Choosing moments to bound the energy of a seven-site cluster with 13 bonds in the Hubbard model

The seven sites have one orbital each, and the 13 bonds are 1–2–…–7, 1–6, 1–7, 2–5, 2–7, 3–6, 4–7 and 5–7. The Hamiltonian is H = −t Σ hᵢⱼ + U Σ nᵢ↑nᵢ↓, where hᵢⱼ = Σσ (c†ᵢσ cⱼσ + h.c.) hops along a bond. Here t = −1 and U = 2, so energies are in units of |t|.

E₀ is the lowest energy of this finite lattice model with nine electrons. Which of 12 families of constraints raise a lower bound on it most cheaply?

Bounds are rounded outwards (lower ones down, upper ones up). Unless stated otherwise, gaps and percentages come from the printed numbers.

The one-electron levels are −2.842, −1.520, −0.528, 0, 0.301, 0.761 and 3.829, so nine free electrons leave an open shell, with one in the orbital at 0.301, at a total of −9.48. With the interaction, the best determinant found gives E₀ ≤ −3.7847, and a Lanczos vector of spin 1/2 over 735 determinants gives E₀ ≤ −4.0524. Their difference, 0.2677, serves as the correlation energy.

A ground state chosen with total Sᶻ = ½ makes the matrix ⟨A†B⟩ positive semidefinite for A, B in any list of operators, and has ⟨A†(Σnᵢ − 9)⟩ = ⟨A†(Sᶻ − ½)⟩ = 0, so the least ⟨H⟩ under these conditions is a lower bound. The first list has 1, cᵢσ, nᵢ, nᵢ↑nᵢ↓, cᵢ↑cᵢ↓, the spins Sᵢ and their adjoints. Averaging over the symmetry (2↔6) leaves 223 unknown moments, and the bound is −5.4809. No state has the optimal moments found. They make site 4 empty, single and double with probabilities p₀ = 0.000, p₁ = 0.988 and p₂ = 0.012, for which Cauchy–Schwarz limits √(⟨h₃₄⟩² + ⟨h₄₅⟩² + ⟨h₄₇⟩²) to √(8p₁)(√p₀ + √p₂) = 0.31, yet they have √(1.031² + 1.198² + 0.411²) = 1.63.

At site 1 the equations of motion are
  [c₁↑, H] = c₂↑ + c₆↑ + c₇↑ + 2n₁↓c₁↑,
  [n₁↓c₁↑, H] = 2n₁↓c₁↑ + (n₁↓c₂↑ − S⁻₁c₂↓ + c†₂↓c₁↑c₁↓) + (n₁↓c₆↑ − S⁻₁c₆↓ + c†₆↓c₁↑c₁↓) + (n₁↓c₇↑ − S⁻₁c₇↓ + c†₇↓c₁↑c₁↓).
They suggest some of these 12 candidates, each taken together with adjoints, spin-rotated images and i ↔ j:
- Hubbard operators: nᵢ↓cᵢ↑ on the 7 sites
- bond hops: c†ᵢσ cⱼσ′ on the 13 bonds
- bond pairs: cᵢσ cⱼσ′ on the 13 bonds
- spin-dressed electrons: Sᶻᵢcⱼ↑ + S⁻ᵢcⱼ↓ on the 13 bonds
- charge-dressed electrons: nᵢcⱼ↑ on the 13 bonds
- pair-dressed holes: c†ⱼ↓cᵢ↑cᵢ↓ on the 13 bonds
- spin twists: Sᵢ×Sⱼ on the 13 bonds
- assisted hops: Σσ (nᵢ,−σ − ½)c†ᵢσ cⱼσ on the 13 bonds
- distant spin dressings: Sᶻᵢcₖ↑ + S⁻ᵢcₖ↓ on the 8 pairs i, k two bonds apart
- distant pair dressings: c†ₖ↓cᵢ↑cᵢ↓ on the 8 pairs i, k two bonds apart
- two-site density matrices: ρ ⪰ 0 on the 13 bonds
- three-site density matrices: ρ ⪰ 0 on the 27 connected triples

Each round tries every candidate left. The table gives the share of the remaining gap that it closes, and in brackets the moments that it adds. Of those that close at least 2% and a third of the round's largest share, the best per added moment is kept. A row ends when its family is kept, and too large means over 3500 moments. Nothing tried in round 6 reaches 2%, so we stop there. Figures for sets whose bounds aren't printed use unrounded values.

candidate | round 1 | round 2 | round 3 | round 4 | round 5 | round 6
Hubbard operators | 70% (94)
bond hops | 45% (702) | 3% (666) | 14% (589) | 4% (425) | 4% (325)
bond pairs | 24% (388) | 0% (352) | 4% (352) | 0% (284) | 0.1% (236) | 1% (110)
spin-dressed electrons | <0.1% (580) | 63% (668) | 69% (1004)
charge-dressed electrons | 20% (512) | 17% (582) | 20% (935) | 29% (1092)
pair-dressed holes | 37% (472) | 9% (596) | 9% (920) | 16% (1142) | too large | too large
spin twists | 0% (147) | 0% (147) | 0.4% (147) | 0% (92) | 0% (92) | 1% (224)
assisted hops | 30% (687) | 0.1% (626) | 7% (626) | 1% (528) | 1% (408) | too large
distant spin dressings | <0.1% (305) | 61% (366)
distant pair dressings | 16% (253) | 19% (337) | 21% (509) | 15% (761) | too large | too large
two-site density matrices | 30% (54) | 6% (0) | 5% (0) | 0.4% (0) | <0.1% (0) | 1% (0)
three-site density matrices | 56% (2788) | 46% (2694) | 28% (2590) | too large | too large | too large

round | added | moments | largest block | seconds for the kept set | E₀ ≥ | gap/correlation energy
1 | Hubbard operators | 317 | 17 | 0.09 | −4.4873 | 162%
2 | distant spin dressings | 683 | 25 | 0.5 | −4.2222 | 63%
3 | spin-dressed electrons | 1687 | 43 | 2.8 | −4.1052 | 20%
4 | charge-dressed electrons | 2779 | 61 | 13 | −4.0898 | 14%
5 | bond hops | 3104 | 61 | 15 | −4.0882 | 13%

The spin-dressed electrons work together with the Hubbard operators: they raise the bound by under 0.001 in round 1, but by 0.276 in round 2. Once the distant spin dressings are in, the gain from three-site density matrices falls from 0.202 to 0.047. Leaving one family out of the final set multiplies its gap by 7.3 (Hubbard operators), 2.8 (distant spin dressings), 3.2 (spin-dressed electrons), 1.42 (charge-dressed electrons) and 1.04 (bond hops).

Here are some uncertified moments of the optima found, beside the symmetry-averaged trial state's. Spin correlations are left out where the energy needn't fix them yet.

moment | round 1 | round 2 | round 5 | trial state
⟨n₁⟩ | 1.266 | 1.191 | 1.144 | 1.120
⟨n₂⟩ | 1.323 | 1.417 | 1.500 | 1.540
⟨n₃⟩ | 1.121 | 1.130 | 1.116 | 1.110
⟨n₄⟩ | 1.213 | 1.147 | 1.081 | 1.051
⟨n₅⟩ | 1.363 | 1.327 | 1.273 | 1.257
⟨n₇⟩ | 1.392 | 1.372 | 1.386 | 1.383
⟨n₁↑n₁↓⟩ | 0.309 | 0.281 | 0.261 | 0.252
⟨n₂↑n₂↓⟩ | 0.348 | 0.450 | 0.534 | 0.571
⟨n₃↑n₃↓⟩ | 0.148 | 0.177 | 0.169 | 0.164
⟨n₄↑n₄↓⟩ | 0.256 | 0.236 | 0.209 | 0.198
⟨n₅↑n₅↓⟩ | 0.397 | 0.381 | 0.347 | 0.340
⟨n₇↑n₇↓⟩ | 0.436 | 0.431 | 0.450 | 0.451
⟨h₁₂⟩ | −0.847 | −0.909 | −0.943 | −0.977
⟨h₁₇⟩ | −0.755 | −0.748 | −0.705 | −0.676
⟨h₂₃⟩ | −0.545 | −0.492 | −0.506 | −0.511
⟨h₂₅⟩ | −0.399 | −0.342 | −0.311 | −0.284
⟨h₂₇⟩ | −0.681 | −0.709 | −0.707 | −0.705
⟨h₃₄⟩ | −0.751 | −0.780 | −0.715 | −0.676
⟨h₄₅⟩ | −1.022 | −1.137 | −1.221 | −1.281
⟨S₁·S₂⟩ | – | – | −0.116 | −0.118
⟨S₁·S₇⟩ | – | – | −0.058 | −0.050
⟨S₂·S₃⟩ | – | – | −0.033 | −0.026
⟨S₂·S₅⟩ | – | – | −0.016 | −0.011
⟨S₂·S₇⟩ | – | – | −0.054 | −0.051
⟨S₃·S₄⟩ | – | – | −0.098 | −0.086

With the multipliers checked in interval arithmetic, the families kept give −4.0882 ≤ E₀ ≤ −4.0524. For other values of U, here is the bracket with the first list and Hubbard operators, and the share of it that one more family closes. Families that would need 1800 moments or more in the original model are left out.

U | −8 | −2 | 1 | 4 | 8 | 16
E₀ ≤ | −37.091 | −15.670 | −6.676 | 0.807 | 9.659 | 26.288
E₀ ≥ | −38.628 | −16.088 | −6.814 | −0.130 | 8.320 | 24.796
bond hops | 0.2% | 2% | 3% | 4% | 4% | 3%
bond pairs | 0% | 0% | 0% | 0% | 0% | 0%
spin-dressed electrons | 10% | 19% | 66% | 56% | 55% | 55%
charge-dressed electrons | 29% | 34% | 27% | 15% | 16% | 19%
pair-dressed holes | 18% | 21% | 14% | 7% | 6% | 6%
spin twists | 0% | 0% | 0% | 0% | 0% | 0%
assisted hops | 2% | 0.1% | 0.4% | 1% | 2% | 6%
distant spin dressings | 16% | 35% | 65% | 56% | 55% | 50%
distant pair dressings | 25% | 36% | 26% | 16% | 14% | 10%
two-site density matrices | 11% | 10% | 4% | 9% | 11% | 13%